Bazley's matrices for the lowest Pᵒ state of two particles of masses 2 and 1 around a charge 6

In the continuum, with a fixed nucleus, in units of 1/6 bohr and 36 hartree,
H = p₁²/4 + p₂²/2 − 1/r₁ − 1/r₂ + 1/(6r₁₂).
Bound E, the bottom of the spectrum with L = 1 and odd parity.

Final and intermediate bounds are rounded outwards (lower ones down, upper ones up), with their coefficients rounded in the safe direction. Gaps come from the printed bounds.

1. No repulsion. The lowest Pᵒ levels Eₖ are −9/8 (1s2p), −19/18 (1s3p), −33/32 (1s4p) and −51/50 (1s5p), with the continuum at −1, so E ≥ −1.125. The radial functions, before normalizing, are
1s of particle 1: e^(−2r); 2p of particle 2: r·e^(−r/2); 3p of particle 2: (6r − r²)e^(−r/3); 4p of particle 2: (80r − 20r² + r³)e^(−r/4).

2. The matrix B of r₁₂. With x < y the two radii, r₁₂'s Legendre series contains (x²/(3y) + y)P₀. Call the radial integrals Dₖ. For example, particle 1's 1s cloud, spherically averaged, lies at a mean distance r + 1/(4r) − (1/(4r) + 1/4)e^(−4r) from a point at radius r.
B₁₁ = D₀ = 5.06232
B₁₂ = D₀ ≈ −1.75422
B₂₂ = D₀ ≈ 12.5277
B₁₃ = D₀ ≈ −0.731717
B₂₃ = D₀ ≈ −3.75280
B₃₃ = D₀ ≈ 23.0156

3. Projecting the repulsion. On any span of these states, 1/(6r₁₂) ≥ B⁻¹/6 by Cauchy–Schwarz, while states outside it keep at least the next bare level. With 1s2p alone, B₁₁ ≤ 5.0624 gives E ≥ min(−9/8 + 1/(6·5.0624), −19/18) = −5183/4746 ≥ −1.09208.
For more states, let M = 6B + diag(1/(Eₖ − e)). By Sylvester's law of inertia, the projected operator has as many levels below e as there are Eₖ < e, less the number of M's negative pivots. Each M below comes from the rounded B, and its pivots have the same signs with the exact B.
With 1s3p added, at e = −1.09088, above one bare level, M ≈ [1.06560, −10.52532; −10.52532, 103.4752] has pivots 1.07, −0.49. So E ≥ −1.09088.
With 1s4p added, at e = −1.09054, above one bare level, M ≈ [1.35477, −10.52532, −4.390302; −10.52532, 103.7503, −22.51680; −4.390302, −22.51680, 154.9599] has pivots 1.35, 22.0, −5.16. So E ≥ −1.09054.
Likewise, at e = −1.04056, above two bare levels, M ≈ [18.53119, −10.52532, −4.390302; −10.52532, 8.4798, −22.51680; −4.390302, −22.51680, 245.5050] has pivots 18.5, 2.50, −5.58, so the second Pᵒ level is at least −1.04056.

4. A trial state. Couple the orbitals e^(−19r) (s) and r·e^(−4r) (p), which have ⟨p²⟩ = 361 and 16, and ⟨1/r⟩ = 19 and 2.
The first has the potential 1/r − (1/r + 19)e^(−38r), which over the second's radial density (4096r⁴/3)e^(−8r) gives F⁰ ≈ 2 − 0.00183 − 0.00302 = 1.99515.
Multiplying the exponents by t gives ⟨H⟩ ≤ 98.25t² − 20.66747t, whose minimum at t ≈ 0.1052 proves E ≤ −1.08688.

Result: −1.09054 ≤ E ≤ −1.08688. Relative to the trial energy's rise above step 1, 0.03812, the gaps are 13.6% (one state), 10.5% (two states) and 9.6% (three states). Removing the outer particle within this sector takes between 3.12 and 3.26 hartrees.

Second case. With a fixed nucleus, in units of 1/10 bohr and 100 hartree,
H = p₁²/4 + p₂²/2 − 1/r₁ − 1/r₂ + 1/(10r₁₂).

1. No repulsion. As in the last case.

2. The matrix B of r₁₂. As in the last case.

3. Projecting the repulsion. On any span of these states, 1/(10r₁₂) ≥ B⁻¹/10 by Cauchy–Schwarz, while states outside it keep at least the next bare level. With 1s2p alone, B₁₁ ≤ 5.0624 gives E ≥ min(−9/8 + 1/(10·5.0624), −19/18) = −3497/3164 ≥ −1.10525.
For more states, let M = 10B + diag(1/(Eₖ − e)).
With 1s3p added, at e = −1.10439, above one bare level, M ≈ [2.10306, −17.54220; −17.54220, 145.7543] has pivots 2.10, −0.57. So E ≥ −1.10439.
With 1s4p added, at e = −1.10414, above one bare level, M ≈ [2.68456, −17.54220, −7.317170; −17.54220, 145.8597, −37.52800; −7.317170, −37.52800, 243.8753] has pivots 2.68, 31.2, −9.28. So E ≥ −1.10414.
Likewise, at e = −1.04659, above two bare levels, M ≈ [37.86972, −17.54220, −7.317170; −17.54220, 13.7390, −37.52800; −7.317170, −37.52800, 295.3450] has pivots 37.9, 5.61, −4.35, so the second Pᵒ level is at least −1.04659.

4. A trial state. Couple the orbitals e^(−9r) (s) and r·e^(−2r) (p), which have ⟨p²⟩ = 81 and 4, and ⟨1/r⟩ = 9 and 1.
The first has the potential 1/r − (1/r + 9)e^(−18r), which over the second's radial density (128r⁴/3)e^(−4r) gives F⁰ ≈ 1 − 0.001093 − 0.001788 = 0.997119.
Multiplying the exponents by t gives ⟨H⟩ ≤ 22.25t² − 9.900288t, whose minimum at t ≈ 0.2225 proves E ≤ −1.10130.

Result: −1.10414 ≤ E ≤ −1.10130. Relative to the trial energy's rise above step 1, 0.0237, the gaps are 16.7% (one state), 13.0% (two states) and 12.0% (three states). Removing the outer particle within this sector takes between 10.13 and 10.42 hartrees.

Third case. With a fixed nucleus, in units of 1/20 bohr and 400 hartree,
H = p₁²/4 + p₂²/2 − 1/r₁ − 1/r₂ + 1/(20r₁₂).

1. No repulsion. As in the last case.

2. The matrix B of r₁₂. As in the last case.

3. Projecting the repulsion. On any span of these states, 1/(20r₁₂) ≥ B⁻¹/20 by Cauchy–Schwarz, while states outside it keep at least the next bare level. With 1s2p alone, B₁₁ ≤ 5.0624 gives E ≥ min(−9/8 + 1/(20·5.0624), −19/18) ≥ −1.115124.
For more states, let M = 20B + diag(1/(Eₖ − e)).
With 1s3p added, at e = −1.114654, above one bare level, M ≈ [4.59069, −35.08440; −35.08440, 267.4749] has pivots 4.59, −0.66. So E ≥ −1.114654.
With 1s4p added, at e = −1.114510, above one bare level, M ≈ [5.91752, −35.08440, −14.634340; −35.08440, 267.5162, −75.05600; −14.634340, −75.05600, 472.3226] has pivots 5.92, 59.5, −3.94. So E ≥ −1.114510.
Likewise, at e = −1.051085, above two bare levels, M ≈ [87.71735, −35.08440, −14.634340; −35.08440, 26.8682, −75.05600; −14.634340, −75.05600, 510.7279] has pivots 87.7, 12.8, −1.73, so the second Pᵒ level is at least −1.051085.

4. A trial state. Couple the orbitals e^(−21r) (s) and r·e^(−5r) (p), which have ⟨p²⟩ = 441 and 25, and ⟨1/r⟩ = 21 and 5/2.
The first has the potential 1/r − (1/r + 21)e^(−42r), which over the second's radial density (12500r⁴/3)e^(−10r) gives F⁰ ≈ 5/2 − 0.00342 − 0.00552 = 2.49106.
Multiplying the exponents by t gives ⟨H⟩ ≤ 122.75t² − 23.37544t, whose minimum at t ≈ 0.09522 proves E ≤ −1.112853.

Result: −1.11451 ≤ E ≤ −1.112853. Relative to the trial energy's rise above step 1, 0.012147, the gaps are 18.7% (one state), 14.8% (two states) and 13.6% (three states). Removing the outer particle within this sector takes between 45.14 and 45.81 hartrees.